Conditions for an energy difference from 2-RDM bounds: 6 electrons in 6 orbitals of Ti(SH)(OH)₂⁺ with its Ti–O6 bond stretched to 2.10 Å

Ti(SH)(OH)₂⁺, trigonal planar at the metal, with its Ti–O6 bond stretched from 1.79 to 2.10 Å. Bond lengths in Å: O6–H7 0.96. We keep 6 electrons in 6 delocalized RHF/def2-SVP orbitals, named by their main parts, and freeze the other 50. Filled in the mean field: 1 = σ(O6–H7) + σ(Ti–O6), 2 = σ(O6–H7) − σ(Ti–O6), 3 = p(O6). Empty: 4 = sd(Ti), 5 = dyz(Ti), 6 = σ*(O6–H7).

H = Σ h_pq E_pq + ½ Σ (pq|rs)(E_pq E_rs − δ_qr E_ps), where E_pq = a_p†a_q + b_p†b_q, and a and b annihilate up and down electrons. Our bounds are for this finite model, defined by these rounded integrals, with h_pq = h_qp, (pq|rs) = (qp|rs) = (rs|pq) and all others zero. Repulsion integrals under 10 were replaced by their mean field. All energies are in millihartree.
h11 = −4336, h22 = −3656, h33 = −3708, h44 = −1742, h55 = −1872, h66 = −2802, h12 = −26, h15 = −159, h16 = −576, h24 = 122, h25 = 443, h26 = −261, h35 = −140, h45 = −73, h56 = −39
(11|11) = 825, (11|22) = 605, (11|33) = 633, (11|44) = 226, (11|55) = 272, (11|66) = 675, (22|22) = 624, (22|33) = 591, (22|44) = 281, (22|55) = 333, (22|66) = 510, (33|33) = 701, (33|44) = 238, (33|55) = 286, (33|66) = 528, (44|44) = 496, (44|55) = 459, (44|66) = 196, (55|55) = 523, (55|66) = 230, (66|66) = 677
(12|12) = 86, (13|13) = 71, (15|15) = 11, (16|16) = 141, (23|23) = 33, (25|25) = 51, (26|26) = 53, (36|36) = 23, (45|45) = 17
(11|12) = 38, (11|15) = 37, (11|16) = 116, (11|24) = −28, (11|25) = −100, (11|26) = 20, (11|35) = 31, (11|45) = 14, (11|56) = 23, (22|12) = −24, (22|15) = 30, (22|16) = 106, (22|24) = −17, (22|25) = −82, (22|26) = 61, (22|35) = 22, (22|45) = 18, (33|15) = 35, (33|16) = 139, (33|24) = −25, (33|25) = −95, (33|26) = 69, (33|35) = 35, (33|45) = 13, (44|12) = −34, (44|16) = 17, (44|24) = 35, (44|25) = 61, (44|26) = 11, (44|35) = −14, (44|45) = 11, (44|56) = −18, (55|12) = −40, (55|16) = 32, (55|24) = 32, (55|25) = 61, (55|26) = 17, (55|35) = −13, (55|45) = 15, (55|56) = −21, (66|12) = 78, (66|15) = 13, (66|16) = 23, (66|24) = −24, (66|25) = −85, (66|35) = 25, (66|45) = 10, (66|56) = 22
(12|15) = −19, (12|16) = −21, (13|23) = −11, (13|35) = 10, (13|36) = 29, (15|16) = 21, (15|25) = −13, (16|25) = −28, (16|26) = 63, (16|35) = 10, (23|35) = −10, (24|25) = 17, (25|26) = −14, (25|35) = −13, (26|56) = −12

Let Δ be the energy of the lowest triplet with 6 electrons less that of the lowest singlet with 6, which is a spin gap within these orbitals. The difference of two lower bounds only estimates Δ. A rigorous window takes each lower bound against the other state's upper bound, so its width is the sum of the two gaps. Which conditions narrow it? The variational 2-RDM (two-electron reduced density matrix) lower bound, or bootstrap, is a semidefinite program. Its unknowns are the one- and two-body moments (expectation values), and it minimizes ⟨H⟩ under conditions that the true state meets. The moments that it finds, the minimizer, need not be those of any state. They can be taken real, and averaged over spin rotations. For an open shell, averaging over rotations makes the program smaller but the bound weaker. We start with the sum rules ⟨N⟩ = 6, ⟨E_pq N⟩ = 6⟨E_pq⟩ and ⟨S²⟩ = 0 for the singlet, or ⟨N⟩ = 6, ⟨E_pq N⟩ = 6⟨E_pq⟩ and ⟨S²⟩ = 2 for the triplet, and with ⟨O†O⟩ ≥ 0 for every O that removes two electrons (the P condition), adds two (Q) or moves one (G). At each step we try further conditions, going on to larger ones, up to a limit, if none gains much. We shortlist them by their results, and from that list keep for both states the cheapest that narrows the window at least half as much as the best. Where a cost differs between the states we give the larger.

For orbital 1, say, α1 = a1†a1, β1 = b1†b1, α1′ = 1 − α1, n1 = E11, m1 = 2 − n1, q1 = n1 − 1, S1 is its spin, and s1 and d1 project on single and double occupation. Numbers are computed in floating point unless they are called proved. Proved bounds are rounded outwards. Unproved energies and gains can be off by 1 in their last digit, as we round them so that they add up. Working uses the printed numbers, an expectation value given without working uses the unrounded moments, and a 0 may be a small number rounded.

The upper bounds come from trial states. Their main configurations are given as the number of electrons in each orbital, with their weights rounded down.
With 6 electrons, the lowest singlet eigenvector is at −14335.855, with 222000 98.4%, 022002 0.36%, 202020 0.24%, 112002 0.24%, 212010 0.13%, 202002 0.10%.
With 6 electrons, the lowest triplet eigenvector is at −14232.013, with 221100 91.3%, 211110 5.3%, 121101 0.78%, 211200 0.54%, 211101 0.44%, 212100 0.26%.
They put Δ at 103.842.

Step 1. P, Q and G leave gaps of 0.712 and 3.287. So the difference of the two lower bounds has an error of −2.575, and the window on Δ has width 3.999.

We look at the singlet. We show a few of the moments, rounded, in units of 10⁻⁵. We mostly pick ones that differ a lot from the trial state's, or that a test below depends on.
moment | meaning | trial state | minimizer
d6 | σ*(O6–H7) doubly occupied | 726 | 766
m3 | holes in p(O6) | 149 | 295
n4 | electrons in sd(Ti) | 132 | 305
S3·S4 | spin correlation of p(O6) and sd(Ti) | 0 | −85
E61² | a pair from orbital 1 to σ*(O6–H7) | −12019 | −12245
E62² | a pair from orbital 2 to σ*(O6–H7) | −6336 | −7076
E21E65 | electrons from orbital 1 to orbital 2 and from dyz(Ti) to σ*(O6–H7) | 659 | 802
Against the trial state, the minimizer changes the terms of H that move no electrons by +1.31. Among the others, it saves most on moving a pair from orbital 2 to σ*(O6–H7) (−0.39), then a pair from orbital 1 to σ*(O6–H7) (−0.32), then a pair from p(O6) to σ*(O6–H7) (−0.31).
With K = n4 + n5 + n6 electrons excited, ⟨K(K − 1)⟩/⟨K⟩ would be 1 for double excitations alone. It is 0.93 in the trial state and 1.16 in the minimizer, whose excitations come in larger bunches.

To find the numbered tests, we scan thousands of simple inequalities at the minimizer, and pick a few that it breaks, favouring short ones with a large estimated gain.

Erdahl's T2 condition is ⟨O†O + OO†⟩ ≥ 0 for any sum O of products of a creator followed by two annihilators. The three-body terms cancel.
(1) This tests the amplitude for moving an electron from orbital 1 to orbital 2 with the T2 operators u = b6†a1a6, v = b6†a2a6 and w = b5†a2a6, writing (u,v) for ⟨u†v + vu†⟩.
(u,u) = ⟨α1α6β6′ + α1′α6′β6⟩ = ⟨½ n6 − d6 + ⅔ S1·S6⟩ = ½(1651) − 766 + ⅔(−92) ≈ −1.8, which is already impossible
(v,v) = ⟨α2α6β6′ + α2′α6′β6⟩ = ⟨½ n6 − d6 + ⅔ S2·S6⟩ = ½(1651) − 766 + ⅔(39) = 85.5
(w,w) = ⟨α2β5′α6 + α2′β5α6′⟩ = ⟨½ n6 + ¼ m2n5 − ¼ m2n6 − ¼ n5n6 + ⅓ S2·S5 + ⅓ S2·S6 + ⅓ S5·S6⟩ = ½(1651) + ¼(1749) − ¼(1276) − ¼(457) + ⅓(−177) + ⅓(39) + ⅓(−51) = 766.5
(u,v) = ⟨a2†a1α6 − a2†a1β6⟩ = ⟨−⅙ E21n6 − ⅓ E61E26⟩ = −⅙(−1266) − ⅓(744) = −37
(u,w) = ⟨−a2†b6†b5a1⟩ = ⟨−⅓ E21E65 − ⅙ E61E25⟩ = −⅓(802) − ⅙(−939) ≈ −111
(v,w) = ⟨b6†b5α2′ − b6†b5α6⟩ = ⟨−½ E65n6 + ⅓ E65m2 − ⅙ E62E25⟩ = −½(−102) + ⅓(−600) − ⅙(−486) = −68
For O = 8u + 3v + w, (O,O) = 64(−1.8) + 9(85.5) + 766.5 + 48(−37) + 16(−111) + 6(−68) ≈ −2539, which is impossible. The trial state gives 363.

We look at the triplet. The unit is now 10⁻⁴.
moment | meaning | trial state | minimizer
q3 | excess electrons in p(O6) | 3 | 117
q4 | excess electrons in sd(Ti) | 38 | −82
S3·S6 | spin correlation of p(O6) and σ*(O6–H7) | 20 | 51
S4·S6 | spin correlation of sd(Ti) and σ*(O6–H7) | 10 | 44
E61² | a pair from orbital 1 to σ*(O6–H7) | −998 | −1183
Against the trial state, the minimizer changes the terms of H that move no electrons by +0.39. Among the others, it saves most on moving a pair from orbital 1 to σ*(O6–H7) (−2.61), then a pair from orbital 2 to σ*(O6–H7) (−1.17), then two electrons from orbitals 1 and 2 to dyz(Ti) and σ*(O6–H7) (−1.04).

(2) The spin of p(O6) can couple to σ*(O6–H7) only while that holds one electron, and S3·S6 is −¾ in a singlet and ¼ in a triplet. So S3·S6 ≤ ¼ s6.
⟨¼ s6 − S3·S6⟩ = ¼(116) − 51 = −22, which is impossible. The trial state gives 12.2. Mixing in 22/34.2 ≈ 64% of the trial state would repair it, so alone it can close at most that much of the gap.

T1 is like T2, but for products of three annihilators.
(3) This tests the amplitude for moving an electron from orbital 1 to orbital 2 with the T1 operators u = a1b4a6, v = a1a4b6 and w = a2b4a6.
(u,u) = ⟨α1β4α6 + α1′β4′α6′⟩ = ⟨¼ m1 + ¼ n6 − ¼ m1q4 − ¼ m1n6 + ¼ q4n6 − ⅓ S1·S4 + ⅓ S1·S6 − ⅓ S4·S6⟩ = 4
(v,v) = ⟨α1α4β6 + α1′α4′β6′⟩ = ⟨¼ m1 + ¼ n6 − ¼ m1q4 − ¼ m1n6 + ¼ q4n6 + ⅓ S1·S4 − ⅓ S1·S6 − ⅓ S4·S6⟩ = 51
(w,w) = ⟨α2β4α6 + α2′β4′α6′⟩ = ⟨¼ m2 + ¼ n6 − ¼ m2q4 − ¼ m2n6 + ¼ q4n6 − ⅓ S2·S4 + ⅓ S2·S6 − ⅓ S4·S6⟩ = 163
(u,v) = ⟨−a4†b6†b4a6⟩ = ⟨⅔ S4·S6⟩ = 29
(u,w) = ⟨−a2†a1 + a2†a1β4 + a2†a1α6⟩ = ⟨−⅙ E21 + ⅓ E21q4 + ⅙ E21n6 + ⅙ E41E24 − ⅙ E61E26⟩ = −55
(v,w) = 0
For O = 3u − v + w, (O,O) = 9(4) + 51 + 163 − 6(29) + 6(−55) − 2(0) = −254, which is impossible. The trial state gives 125. So alone it can close at most 254/379 ≈ 67% of the gap.

T2′ extends T2 by letting each of its two squares add its own single annihilators, on any of the same orbitals, to O. Braces limit O to some orbitals. Three sets in braces give the orbitals for each of O's three factors. Doublet or quartet limits O to that spin. We can ask that a few orbitals have a positive reduced density matrix, with only the electron numbers and spins that the other orbitals can complete. Its higher moments are new unknowns, shared with any other condition on those orbitals.
A condition's cost is its number of Lagrange multipliers: one for an equation or inequality, and r(r + 1)/2 for each spin block with r rows, which makes 2034 for P, Q and G. Its gain is the rise in the bound when we add it and solve again.
To search for good orbitals for a type of condition, we estimate the gains of many choices for one state, solve with up to three of the most promising, and list the best for that state. Other candidates may just take the orbitals of a numbered test. In all we solve with 16 conditions, and list 10.
condition | cost | singlet's gain | triplet's gain | error | width
(1) alone | 1 | 0.151 | 0.000 | −2.726 | 3.848
(2) alone | 1 | 0.000 | 0.193 | −2.382 | 3.806
(3) alone | 1 | 0.000 | 0.304 | −2.271 | 3.695
(1) with any coefficients | 6 | 0.152 | 0.000 | −2.727 | 3.847
density matrix of {3,6} | 15 | 0.000 | 0.213 | −2.362 | 3.786
T1 on {1,4,6} | 37 | 0.000 | 0.316 | −2.259 | 3.683
T2 on {3,4}†{6}{1,2,6} | 65 | 0.000 | 0.670 | −1.905 | 3.329
T2′ on {4}†{6}{1,2,4,5} | 181 | 0.000 | 0.769 | −1.806 | 3.230
density matrices of {1,4,6} and {2,3,6} | 210 | 0.024 | 1.035 | −1.564 | 2.940
doublet T2 on {1,5,6}†{1,2}{2,6} | 231 | 0.118 | 0.001 | −2.692 | 3.880
We keep T2 on {3,4}†{6}{1,2,6}, and the gaps become 0.712 and 2.617.

Step 2. The triplet has the larger gap. The unit is now 10⁻⁵.
moment | meaning | trial state | minimizer
d6 | σ*(O6–H7) doubly occupied | 456 | 582
q3 | excess electrons in p(O6) | 33 | 537
q4 | excess electrons in sd(Ti) | 379 | −64
E62 | an electron from orbital 2 to σ*(O6–H7) | 8844 | 9808
E61² | a pair from orbital 1 to σ*(O6–H7) | −9977 | −10894

The negative eigenvalues of the whole T1 matrix, over spin orbitals, add up to −2399 in those units, with most weight on products of the orbitals 136 (15%), 146 (15%), 236 (9%) and 126 (8%). Those of T2 add up to −10405, led by 6†16 (6%), 6†36 (6%), 3†16 (5%) and 2†16 (5%).

(4) This tests the amplitude for moving an electron from orbital 2 to σ*(O6–H7) with the T2 operators u = b6†a1a6, v = b3†a3a6 and w = b6†a1a2.
(u,u) = ⟨α1α6β6′ + α1′α6′β6⟩ = ⟨½ n6 − d6 + ⅔ S1·S6⟩ = 314
(v,v) = ⟨α3β3′α6 + α3′β3α6′⟩ = ⟨½ s3 + ⅔ S3·S6⟩ = 49644
(w,w) = ⟨α1α2β6′ + α1′α2′β6⟩ = ⟨1 − ½ m1 − ½ m2 − ½ n6 + ¼ m1m2 + ¼ m1n6 + ¼ m2n6 + ⅓ S1·S2 + ⅓ S1·S6 + ⅓ S2·S6⟩ = 94972
(u,v) = ⟨−a3†b6†b3a1⟩ = ⟨−⅙ E61 − ⅙ E61q3 − ⅓ E31E63⟩ = 1907
(u,w) = ⟨a6†a2 − a6†a2α1′ − a6†a2β6⟩ = ⟨½ E62 − ½ E62n6 − ⅙ E62m1 − ⅙ E61E12⟩ = 5197
(v,w) = 0
For O = 20u − v − w, (O,O) = 400(314) + 49644 + 94972 − 40(1907) − 40(5197) + 2(0) = −13944, which is impossible. The trial state gives 24976.

We solve with 10 conditions, and list 6.
condition | cost | singlet's gain | triplet's gain | error | width
doublet T2 on {2,6}†{3}{1,5,6} | 78 | 0.000 | 0.124 | −1.781 | 3.205
T2 on {3,6}†{1,3}{2,6} | 172 | 0.004 | 0.096 | −1.813 | 3.229
T1 on {1,2,3,6} | 220 | 0.278 | 0.562 | −1.621 | 2.489
density matrices of {1,2,6}, {1,3,6} and {2,3,6} | 315 | 0.205 | 1.035 | −1.075 | 2.089
quartet T2 on {1,2,3,5,6}†{1,3,6}{2,3,6} | 465 | 0.317 | 0.150 | −2.072 | 2.862
T1 on {1,6}{1,3,6}{1,2,4,5,6} | 520 | 0.148 | 0.777 | −1.276 | 2.404
We keep T1 on {1,2,3,6}, and the gaps become 0.434 and 2.055.

Step 3. The triplet has the larger gap. The unit is now 10⁻⁴.
moment | meaning | trial state | minimizer
q3 | excess electrons in p(O6) | 3 | 46
q4 | excess electrons in sd(Ti) | 38 | −3
m1n6 | holes in orbital 1 times electrons in σ*(O6–H7) | 212 | 237
q4n6 | excess electrons in sd(Ti) times electrons in σ*(O6–H7) | 1 | −78
E61E52 | electrons from orbital 1 to σ*(O6–H7) and from orbital 2 to dyz(Ti) | −175 | −34

(5) This tests the amplitude for moving an electron from dyz(Ti) to σ*(O6–H7) with the T1 operators u = a1b4a6, v = a1a4b6 and w = a1b4a5.
(u,u) = ⟨α1β4α6 + α1′β4′α6′⟩ = ⟨¼ m1 + ¼ n6 − ¼ m1q4 − ¼ m1n6 + ¼ q4n6 − ⅓ S1·S4 + ⅓ S1·S6 − ⅓ S4·S6⟩ = 12
(v,v) = ⟨α1α4β6 + α1′α4′β6′⟩ = ⟨¼ m1 + ¼ n6 − ¼ m1q4 − ¼ m1n6 + ¼ q4n6 + ⅓ S1·S4 − ⅓ S1·S6 − ⅓ S4·S6⟩ = 49
(w,w) = ⟨α1β4α5 + α1′β4′α5′⟩ = ⟨¼ m1 + ¼ n5 − ¼ m1q4 − ¼ m1n5 + ¼ q4n5 − ⅓ S1·S4 + ⅓ S1·S5 − ⅓ S4·S5⟩ = 184
(u,v) = ⟨−a4†b6†b4a6⟩ = ⟨⅔ S4·S6⟩ = 13
(u,w) = ⟨−a6†a5α1′ + a6†a5β4⟩ = ⟨⅓ E65 − ⅙ E65m1 + ⅓ E65q4 − ⅙ E61E15 + ⅙ E45E64⟩ = −51
(v,w) = ⟨−a4†b6†b4a5⟩ = ⟨−⅙ E65 − ⅙ E65q4 − ⅓ E45E64⟩ = 4
For O = 4u − v + w, (O,O) = 16(12) + 49 + 184 − 8(13) + 8(−51) − 2(4) = −95, which is impossible. The trial state gives 191.

We solve with 22 conditions, and list 10. From a long list like this one we also drop some at random, but never the best of all for that state.
condition | cost | singlet's gain | triplet's gain | error | width
T1 on {1,4,5,6} | 220 | 0.004 | 0.250 | −1.375 | 2.235
T1 on {1,2,4,6} | 220 | 0.000 | 0.339 | −1.282 | 2.150
T2 on {2,4}†{2,6}{1,2,5,6} | 355 | 0.000 | 0.251 | −1.370 | 2.238
quartet T2 on {1,2,3,5,6}†{1,5,6}{3,5,6} | 465 | 0.134 | 0.030 | −1.725 | 2.325
T2′ on {1,2,3}†{2,6}{3,6} | 480 | 0.000 | 0.343 | −1.278 | 2.146
T1 on {1,2,6}{2,5,6}{1,2,4,5} | 650 | 0.094 | 0.528 | −1.187 | 1.867
density matrix of {1,2,3,6} | 860 | 0.240 | 1.231 | −0.630 | 1.018
T1 on {1,2,4,5,6} | 875 | 0.120 | 0.532 | −1.209 | 1.837
T2′ on {1,2,4,6}†{1,2,6}{1,4,6} | 2380 | 0.049 | 0.739 | −0.931 | 1.701
all of T1 | 2695 | 0.280 | 0.967 | −0.934 | 1.242
We keep the density matrix of {1,2,3,6}, and the gaps become 0.194 and 0.824.

Step 4. The triplet has the larger gap.
moment | meaning | trial state | minimizer
S1·S4 | spin correlation of orbital 1 and sd(Ti) | −6 | 5
S2·S3 | spin correlation of orbital 2 and p(O6) | 6 | −26
S3·S5 | spin correlation of p(O6) and dyz(Ti) | 13 | 39
E52² | a pair from orbital 2 to dyz(Ti) | 415 | 233
E61E52 | electrons from orbital 1 to σ*(O6–H7) and from orbital 2 to dyz(Ti) | −175 | −83

We solve with 11 conditions, and list 7.
condition | cost | singlet's gain | triplet's gain | error | width
density matrices of {1,3,4}, {2,3,4}, {2,4,5} and {3,4,5} | 420 | 0.000 | 0.076 | −0.554 | 0.942
T2′ on {2,3,4}†{1,6}{2,5,6} | 1155 | 0.000 | 0.095 | −0.535 | 0.923
T2 on {2,3,4}†{1,6}{2,4,5,6} | 1266 | 0.001 | 0.122 | −0.509 | 0.895
density matrices of {1,2,4,6} and {1,3,4,6} | 1720 | 0.061 | 0.384 | −0.307 | 0.573
all of T1 | 2695 | 0.089 | 0.318 | −0.401 | 0.611
quartet T2 on {1,2,3,5,6}†{1,2,3,5,6}{2,3,4,5,6} | 2850 | 0.086 | 0.061 | −0.655 | 0.871
T2 on {1,2,4,5,6}†{1,2,4}{3,4,5,6} | 8210 | 0.052 | 0.152 | −0.530 | 0.814
We keep the density matrices of {1,2,4,6} and {1,3,4,6}, and the gaps become 0.133 and 0.440.

Step 5. The triplet has the larger gap.
moment | meaning | trial state | minimizer
q3 | excess electrons in p(O6) | 3 | 11
S2·S3 | spin correlation of orbital 2 and p(O6) | 6 | −1
S3·S5 | spin correlation of p(O6) and dyz(Ti) | 13 | 21
E52² | a pair from orbital 2 to dyz(Ti) | 415 | 301
E61E52 | electrons from orbital 1 to σ*(O6–H7) and from orbital 2 to dyz(Ti) | −175 | −114

condition | cost | singlet's gain | triplet's gain | error | width
density matrices of {1,2,5}, {1,3,5}, {1,4,5} and {1,5,6} | 420 | 0.006 | 0.012 | −0.301 | 0.555
all of T1 | 2695 | 0.034 | 0.103 | −0.238 | 0.436
T2 on {1,2,3,4,5,6}†{1,2}{1,2,3,4,5,6} | 8745 | 0.022 | 0.066 | −0.263 | 0.485
doublet T2 on {1,2,3,4,5,6}†{1,2,4,5}{1,2,4,6} | 9591 | 0.027 | 0.059 | −0.275 | 0.487
We keep all of T1, and the gaps become 0.099 and 0.337.

For comparison, P, Q and G would leave 0.154 and 1.088 with all of T1 at a cost of 2695, or 0.007 and 0.240 with all of T2′ at a cost of 30201.

For the member of the multiplet with Sz = S, which S₊ annihilates, instead of the average over rotations, P, Q and G alone would cost 5772 and leave an energy gap of 0.252 for the triplet.

For the conditions that we kept, the Lagrange multipliers write H as a constant plus terms with nonnegative expectation values (a sum-of-squares certificate, too long to print). Rounding them and the trial states, checking in exact arithmetic and rounding the result outwards proves −14335.955 ≤ E(singlet) ≤ −14335.855 and −14232.351 ≤ E(triplet) ≤ −14232.012.
So 103.504 ≤ Δ ≤ 103.943.